Sharing out the kinetic energy in H₅⁴⁺ as a piece of the face-centred cubic lattice

Nuclei 1–5, each of charge 1, are fixed at (0,0,0), (1,0,1), (2,1,1), (3,1,0) and (3,2,1), in units of 1.5/√2. An electron in ℝ³, at distances r₁, …, r₅ from them, has H = −½Δ − 1/r₁ − … − 1/r₅ in atomic units. How well do fragments of fewer than 5 nuclei bound its ground energy E from below?

Bounds are rounded outwards (lower ones down, upper ones up). Gaps, and the percentages of them closed, come from the printed bounds.

The point group is C₁, and no two sites are equivalent. The distances are
site | to 1 | to 2 | to 3 | to 4 | to 5
1 | 0 | 1.5 | 2.60 | 3.35 | 3.97
2 | 1.5 | 0 | 1.5 | 2.60 | 3
3 | 2.60 | 1.5 | 0 | 1.5 | 1.5
4 | 3.35 | 2.60 | 1.5 | 0 | 1.5
5 | 3.97 | 3 | 1.5 | 1.5 | 0

If H is an average of Hamiltonians with charges on fewer sites, E is at least the average of their ground energies, since H's ground state is a trial state for each of these fragments. Single atoms do best with charge 5 each and the weights 1/5, 1/5, 1/5, 1/5 and 1/5, which gives E ≥ −12.5. For more sites, a search with linear programs picks weights, and charges in steps of 0.5. Beyond pairs it skips some sets of sites, favouring the most spread out. Pairs are certified in spheroidal coordinates, larger fragments by Birman–Schwinger.

With nearest-neighbour pairs:
−½Δ − 2.5/r₁ − 2.5/r₂ (sites 1.5 apart) ≥ −5.124, weight 2/5
−½Δ − 2.5/r₃ − 2.5/r₄ (sites 1.5 apart) ≥ −5.124, weight 1/5
−½Δ − 2.5/r₃ − 2.5/r₅ (sites 1.5 apart) ≥ −5.124, weight 1/5
−½Δ − 2.5/r₄ − 2.5/r₅ (sites 1.5 apart) ≥ −5.124, weight 1/5
The charges add up: (2/5)(2.5) = 1 on {1}; (2/5)(2.5) = 1 on {2}; (1/5)(2.5) + (1/5)(2.5) = 1 on {3}; (1/5)(2.5) + (1/5)(2.5) = 1 on {4}; (1/5)(2.5) + (1/5)(2.5) = 1 on {5}. So E ≥ −(2/5)(5.124) − (1/5)(5.124) − (1/5)(5.124) − (1/5)(5.124) ≥ −5.124.

With all pairs:
−½Δ − 2.5/r₁ − 2.5/r₃ (sites 2.60 apart) ≥ −4.139, weight 1/5
−½Δ − 2.5/r₁ − 2.5/r₄ (sites 3.35 apart) ≥ −3.883, weight 1/5
−½Δ − 2.5/r₂ − 2.5/r₅ (sites 3 apart) ≥ −3.983, weight 2/5
−½Δ − 2.5/r₃ − 2.5/r₄ (sites 1.5 apart) ≥ −5.124, weight 1/5
The charges add up: (1/5)(2.5) + (1/5)(2.5) = 1 on {1}; (2/5)(2.5) = 1 on {2}; (1/5)(2.5) + (1/5)(2.5) = 1 on {3}; (1/5)(2.5) + (1/5)(2.5) = 1 on {4}; (2/5)(2.5) = 1 on {5}. So E ≥ −(1/5)(4.139) − (1/5)(3.883) − (2/5)(3.983) − (1/5)(5.124) ≥ −4.223.

With triples:
−½Δ − 1.5/r₁ − 1.5/r₂ − 2/r₅ (sites 1.5, 3.97, 3 apart) ≥ −2.973, weight 2/55
−½Δ − 2/r₁ − 1.5/r₃ − 1.5/r₄ (sites 2.60, 3.35, 1.5 apart) ≥ −3.129, weight 13/33
−½Δ − 2/r₁ − 1.5/r₃ − 1.5/r₅ (sites 2.60, 3.97, 1.5 apart) ≥ −3.056, weight 13/165
−½Δ − 1.5/r₂ − 1/r₃ − 1.5/r₅ (sites 1.5, 3, 1.5 apart) ≥ −2.576, weight 4/55
−½Δ − 2/r₂ − 1.5/r₃ − 2/r₅ ≥ −4.044, weight 8/55
−½Δ − 2/r₂ − 1.5/r₄ − 1.5/r₅ (sites 2.60, 3, 1.5 apart) ≥ −3.187, weight 3/11
The charges add up: (2/55)(1.5) + (13/33)(2) + (13/165)(2) = 1 on {1}; (2/55)(1.5) + (4/55)(1.5) + (8/55)(2) + (3/11)(2) = 1 on {2}; (13/33)(1.5) + (13/165)(1.5) + (4/55)(1) + (8/55)(1.5) = 1 on {3}; (13/33)(1.5) + (3/11)(1.5) = 1 on {4}; (2/55)(2) + (13/165)(1.5) + (4/55)(1.5) + (8/55)(2) + (3/11)(1.5) = 1 on {5}. So E ≥ −(2/55)(2.973) − (13/33)(3.129) − (13/165)(3.056) − (4/55)(2.576) − (8/55)(4.044) − (3/11)(3.187) ≥ −3.227.

With quadruples:
−½Δ − 0.5/r₁ − 1.5/r₂ − 1.5/r₃ − 1.5/r₄ (sites 1.5, 2.60, 3.35, 1.5, 2.60, 1.5 apart) ≥ −3.482, weight 2/13
−½Δ − 1.5/r₁ − 1/r₂ − 1.5/r₃ − 1.5/r₄ ≥ −3.521, weight 1/13
−½Δ − 1.5/r₁ − 1.5/r₂ − 1.5/r₄ − 1.5/r₅ (sites 1.5, 3.35, 3.97, 2.60, 3, 1.5 apart) ≥ −3.427, weight 12/65
−½Δ − 1.5/r₁ − 1/r₃ − 1/r₄ − 1/r₅ (sites 2.60, 3.35, 3.97, 1.5, 1.5, 1.5 apart) ≥ −2.528, weight 11/65
−½Δ − 2/r₁ − 1.5/r₃ − 1.5/r₄ − 1/r₅ ≥ −3.794, weight 9/65
−½Δ − 1.5/r₂ − 1/r₃ − 1.5/r₅ (sites 1.5, 3, 1.5 apart) ≥ −2.576, weight 18/65
The charges add up: (2/13)(0.5) + (1/13)(1.5) + (12/65)(1.5) + (11/65)(1.5) + (9/65)(2) = 1 on {1}; (2/13)(1.5) + (1/13)(1) + (12/65)(1.5) + (18/65)(1.5) = 1 on {2}; (2/13)(1.5) + (1/13)(1.5) + (11/65)(1) + (9/65)(1.5) + (18/65)(1) = 1 on {3}; (2/13)(1.5) + (1/13)(1.5) + (12/65)(1.5) + (11/65)(1) + (9/65)(1.5) = 1 on {4}; (12/65)(1.5) + (11/65)(1) + (9/65)(1) + (18/65)(1.5) = 1 on {5}. So E ≥ −(2/13)(3.482) − (1/13)(3.521) − (12/65)(3.427) − (11/65)(2.528) − (9/65)(3.794) − (18/65)(2.576) ≥ −3.106.

All 5 nuclei together, with 8 Sturmian shells each, give −2.902 ≤ E ≤ −2.887 in 2.0 s. Gaps are measured from −2.887.
fragments | site sets tried | lower | gap/(−E) | previous gap closed | added time
atoms | 5 | −12.5 | 333% | – | –
nearest-neighbour pairs | 5 | −5.124 | 77% | 77% | 60 ms
all pairs | 10 | −4.223 | 46% | 40% | 0.1 s
triples | 7 | −3.227 | 12% | 75% | 23 s
quadruples | 4 | −3.106 | 7.6% | 36% | 29 s

By weight, the chosen pairs are 2.69 apart, against 2.30 over all 10 pairs. Searching again without one pair takes −4.223 to −4.375 for {1,3}, −4.260 for {2,5}, −4.254 for {3,4} and −4.229 for {1,4}. The pair bound lets each fragment choose its own state, with these uncertified moments:
state | ⟨−½Δ⟩ | ⟨1/r⟩ at 1 | ⟨1/r⟩ at 2 | ⟨1/r⟩ at 3 | ⟨1/r⟩ at 4 | ⟨1/r⟩ at 5
{1,3}, charges 2.5, 2.5 | 2.92 | 1.41 | – | 1.41 | – | –
{1,4}, charges 2.5, 2.5 | 3.06 | 1.39 | – | – | 1.39 | –
{2,5}, charges 2.5, 2.5 | 3.01 | – | 1.40 | – | – | 1.40
{3,4}, charges 2.5, 2.5 | 2.76 | – | – | 1.58 | 1.58 | –
all 5 | 0.85 | 0.409 | 0.675 | 1.13 | 0.804 | 0.728
On average they pay 2.95 of kinetic energy for 7.17 of attraction, where the real state pays 0.85 for 3.7.

The nuclei repel by at least 4.986, so the −5.124 from nearest-neighbour pairs, unlike the atoms' bound, puts this geometry above −0.5, the energy of hydrogen and 4 distant bare nuclei.